Rydberg blockade on a 13-site patch of the kagome lattice, at detuning Δ = 0

13 atoms sit on a triangular grid of spacing 1 (dots are empty):
 1   .   .   2
   3   .   4
 .   5   6   .
   .   7   .
 8   9  10  11
  12   .  13
A radius of 2.3 blockades 38 pairs. No such pair may be doubly excited. In units of half the Rabi frequency, H = −Σ σˣᵢ − Δk on the allowed configurations, where k counts excited atoms and Δ = 0. Bound the lowest energy E₀.

Bounds, including those on Hψ/ψ, ⟨k⟩ and the cliques' levels, are rounded outwards (lower ones down, upper ones up). Widths come from the printed bounds.

Keeping the blockade only inside the cliques {1,3,5}, {2,4,6}, {7,8,9,10,12}, {11,13} enlarges the space, which can only lower the energy. Each clique is then a superatom whose drive grows as √size, with lowest level −√5 > −2.237, −√3 > −1.733 and −√2 > −1.415, so E₀ ≥ −2.237 − 2×1.733 − 1.415 = −7.118.

Off-diagonal elements are ≤ 0, so E₀ ≥ min Hψ/ψ for any ψ > 0 (Barta). The N(k) configurations with k excitations leave at most F(k) atoms free to be excited. Take ψ = 0.55ᵏ. Then Hψ/ψ (last column) is lowest for an excited set that leaves the most free:
k | N | such a set | its free atoms | F | −k/0.55 − 0.55F ≥
0 | 1 | {} | {1…13} | 13 | −7.15
1 | 13 | {1} | {2,4,6…13} | 10 | −7.32
2 | 40 | {1,2} | {7…13} | 7 | −7.49
3 | 39 | {1,8,13} | {2,4,6} | 3 | −7.11
4 | 11 | {1,2,8,11} | {} | 0 | −7.28
So this ψ gives E₀ ≥ −7.49. From above, ψ = 0.5ᵏ weights the rows by N×0.25ᵏ ≈ 1, 3.25, 2.50, 0.609, 0.0430. The unrounded weights give ⟨k⟩ ≥ 1.384, so E₀ ≤ −(2/0.5)⟨k⟩ ≤ −5.53.

Now let ψ be any function of k. Barta gives E₀ ≥ −7.32 if every ratio r(k) = ψ(k+1)/ψ(k) has F(k)r(k) ≤ 7.32 − k/r(k−1). Rounding each down:
  r(0) = 7.32/13 → 0.563
  r(1) = (7.32 − 1/0.563)/10 → 0.554
  r(2) = (7.32 − 2/0.554)/7 → 0.529
  r(3) = (7.32 − 3/0.529)/3 → 0.549
and finally 7.32 − 4/0.549 ≈ 0.034 ≥ 0. This is a tridiagonal eigenproblem with squared off-diagonals (k+1)F(k) = 13, 20, 21, 12. Rayleigh's upper bound replaces F(k) by its mean (k+1)N(k+1)/N(k), giving 13, 2²×40/13 ≈ 12.3, 3²×39/40 ≈ 8.78, 4²×11/39 ≈ 4.51.

Or each excited atom brings its own factor:
atoms | neighbours | factor | true occupation ≈
1, 2 | 1: {3,5} | 0.73 | 0.30
3, 4 | 3: {1,4,5,6,7} | 0.48 | 0.11
8, 11 | 8: {5,7,9,10,12} | 0.61 | 0.20
12, 13 | 12: {7,8,9,10,13} | 0.61 | 0.13
5, 6 | 5: {1,3,4,6…10} | 0.48 | 0.04
9, 10 | 9: {5,6,7,8,10,11,12,13} | 0.31 | 0.03
7 | 7: {3,4,5,6,8…13} | 0.25 | 0.02
Of the 104 configurations, none is worse than the first of these three:
  {1,2,7} excited, none free: −2/0.73 − 1/0.25 ≥ −6.740
  {2,5,11,12} excited, none free: −1/0.73 − 1/0.48 − 2/0.61 ≥ −6.732
  {2,3,11,12} excited, none free: −1/0.73 − 1/0.48 − 2/0.61 ≥ −6.732
So E₀ ≥ −6.740, against −7.49 with one factor.

Barta's and Rayleigh's bounds, each optimized separately, with parameters counted after symmetry and widths relative to the 5.8692 that driving provably gains:
  ψ(k), from the two tridiagonal eigenvalues (4 parameters): [−7.3140, −5.5948], 29%
  a factor per excited atom (7 parameters): [−6.7062, −5.8421], 15%
  × a function of k (10 parameters): [−6.3628, −5.8498], 8.7%
  × a factor per free atom (16 parameters): [−5.9397, −5.8684], 1.2%
  × pair factors at distance 2 in the blockade graph (28 parameters): [−5.9013, −5.8689], 0.55%
  eigenvector (all 104 configurations): [−5.8693, −5.8692]

Eigenvectors also give E₀ ≥ −5.4736 at Δ = −0.25 and −6.3092 at 0.25. By concavity in Δ, the ground state's ⟨k⟩ lies between 4(5.8692 − 5.4736) = 1.5824 and 4(6.3092 − 5.8692) = 1.76.